Width of the second band of the optical superlattice 10 cos 2x − 5 cos 8x

An atom on the infinite line has H = −d²/dx² + V with V = 10 cos 2x − 5 cos 8x, of period π, in recoil units. Bound the width of band 2, counting the lowest as 1.

Bounds are rounded outwards (lower ones down, upper ones up). Percentages, and bounds on the width for this V, come from the printed numbers.

V is even, so by Floquet theory gap n lies between the levels aₙ and bₙ that grow out of cos nx and sin nx. Band 2 runs from max(a₁, b₁) to min(a₂, b₂), and bounding all four as below shows that these are a₁ and b₂. Adding the amplitudes gives V ≥ v = −15.

a₁ is the lowest level among cos x, cos 3x, cos 5x, …, where
V cos x = 5 cos x + 5 cos 3x − 2.5 cos 7x − 2.5 cos 9x
V cos 3x = 5 cos x + 2.5 cos 5x − 2.5 cos 11x
V cos 5x = 2.5 cos 3x + 5 cos 7x − 2.5 cos 13x
V cos 7x = −2.5 cos x + 5 cos 5x + 5 cos 9x − 2.5 cos 15x
V cos 9x = −2.5 cos x + 5 cos 7x + 5 cos 11x − 2.5 cos 17x
Twice the mean of f(H − E)g, for f and g up to cos 9x, is the matrix

  [6 − E, 5, 0, −2.5, −2.5]
  [5, 9 − E, 2.5, 0, 0]
  [0, 2.5, 25 − E, 5, 0]
  [−2.5, 0, 5, 49 − E, 5]
  [−2.5, 0, 0, 5, 81 − E]

At E = 2.079 its pivots in Gaussian elimination (exact in sign) are 3.92, 0.545, 11.5, 18.6 and −0.704. As one is negative, min–max gives a₁ < 2.079. On the omitted waves H − E ≥ q² + v − E, where q ≥ 11 is the wave number. So the Schur complement is at least the matrix minus Σ uuᵀ/(q² + v − E), with u each wave's column of couplings. For the lower bound take E = 2.053:

omitted | u | denominator
cos 11x | (0, −2.5, 0, 0, 5) | 121 − 15 − 2.053 = 103.947
cos 13x | (0, 0, −2.5, 0, 0) | 169 − 15 − 2.053 = 151.947
cos 15x | (0, 0, 0, −2.5, 0) | 225 − 15 − 2.053 = 207.947
cos 17x | (0, 0, 0, 0, −2.5) | 289 − 15 − 2.053 = 271.947

The entries that change are
(2, 2): 6.947 − 6.25/103.947 ≈ 6.886873
(2, 5): 0 + 12.5/103.947 ≈ 0.120254
(3, 3): 22.947 − 6.25/151.947 ≈ 22.905867
(4, 4): 46.947 − 6.25/207.947 ≈ 46.916944
(5, 5): 78.947 − 25/103.947 − 6.25/271.947 ≈ 78.683510

The pivots become 3.95, 0.553, 11.6, 19.7 and 0.580. As none is negative, a₁ ≥ 2.053.

b₂ is the lowest level among sin 2x, sin 4x, sin 6x, …, where
V sin 2x = 5 sin 4x + 2.5 sin 6x − 2.5 sin 10x
V sin 4x = 5 sin 2x + 2.5 sin 4x + 5 sin 6x − 2.5 sin 12x
V sin 6x = 2.5 sin 2x + 5 sin 4x + 5 sin 8x − 2.5 sin 14x
V sin 8x = 5 sin 6x + 5 sin 10x − 2.5 sin 16x
V sin 10x = −2.5 sin 2x + 5 sin 8x + 5 sin 12x − 2.5 sin 18x
Up to sin 10x the matrix is

  [4 − E, 5, 2.5, 0, −2.5]
  [5, 18.5 − E, 5, 0, 0]
  [2.5, 5, 36 − E, 5, 0]
  [0, 0, 5, 64 − E, 5]
  [−2.5, 0, 0, 5, 100 − E]

At E = 2.359 its pivots are 1.64, 0.906, 22.3, 60.5 and −0.0882. As one is negative, b₂ < 2.359. For the lower bound take E = 2.353:

omitted | u | denominator
sin 12x | (0, −2.5, 0, 0, 5) | 144 − 15 − 2.353 = 126.647
sin 14x | (0, 0, −2.5, 0, 0) | 196 − 15 − 2.353 = 178.647
sin 16x | (0, 0, 0, −2.5, 0) | 256 − 15 − 2.353 = 238.647
sin 18x | (0, 0, 0, 0, −2.5) | 324 − 15 − 2.353 = 306.647

The entries that change are
(2, 2): 16.147 − 6.25/126.647 ≈ 16.09765
(2, 5): 0 + 12.5/126.647 ≈ 0.09870
(3, 3): 33.647 − 6.25/178.647 ≈ 33.61201
(4, 4): 61.647 − 6.25/238.647 ≈ 61.62081
(5, 5): 97.647 − 25/126.647 − 6.25/306.647 ≈ 97.42922

The pivots become 1.65, 0.919, 22.5, 60.5 and 0.466. As none is negative, b₂ ≥ 2.353.

So 0.274 ≤ b₂ − a₁ ≤ 0.306. With other numbers of waves in each sector:

waves | a₁ | b₂ | uncertainty/width | time
1 | [−8, 7] | [−2.9, 4.1] | 7395% | 2 ms
2 | [1.79, 2.28] | [2.32, 2.45] | 208% | 2 ms
3 | [2.00, 2.19] | [2.343, 2.418] | 89% | 3 ms
4 | [2.046, 2.121] | [2.344, 2.418] | 50% | 2 ms
5 | [2.053, 2.079] | [2.3532, 2.3590] | 11% | 2 ms
6 | [2.05635, 2.05671] | [2.353903, 2.353927] | 0.13% | 2 ms
7 | [2.056389, 2.056436] | [2.353904, 2.353918] | 0.021% | 2 ms
8 | [2.056392, 2.056408] | [2.353904, 2.353918] | 0.010% | 2 ms
9 | [2.0563925, 2.0563962] | [2.35390521, 2.35390588] | 0.0015% | 2 ms
10 | [2.05639266, 2.05639270] | [2.35390524, 2.35390525] | 1.7×10⁻⁵% | 3 ms

The width therefore lies in [0.29751254, 0.29751259], about 9.9% of the free value 4 − 1.

A band's Wannier function is centred on x = 0 if its two edges have the same parity, and on π/2 otherwise (Kohn, Zak). Certified with up to 24 waves, and rounded outwards:

band | bottom | top | centre
1 | a₀ ≥ −6.1441 | b₁ ≤ −6.1353 | π/2
2 | a₁ ≥ 2.0563 | b₂ ≤ 2.3540 | π/2
3 | a₂ ≥ 6.4932 | b₃ ≤ 7.7590 | π/2
4 | a₃ ≥ 12.2030 | a₄ ≤ 15.7008 | 0

Changing one amplitude:

amplitude of cos 8x | width of band 2
5 | [0.172, 0.173]
0 | [0.241, 0.242]
−2.5 | [0.272, 0.273]
−5 | [0.297, 0.298]
−10 | [0.321, 0.322]
−15 | [0.311, 0.312]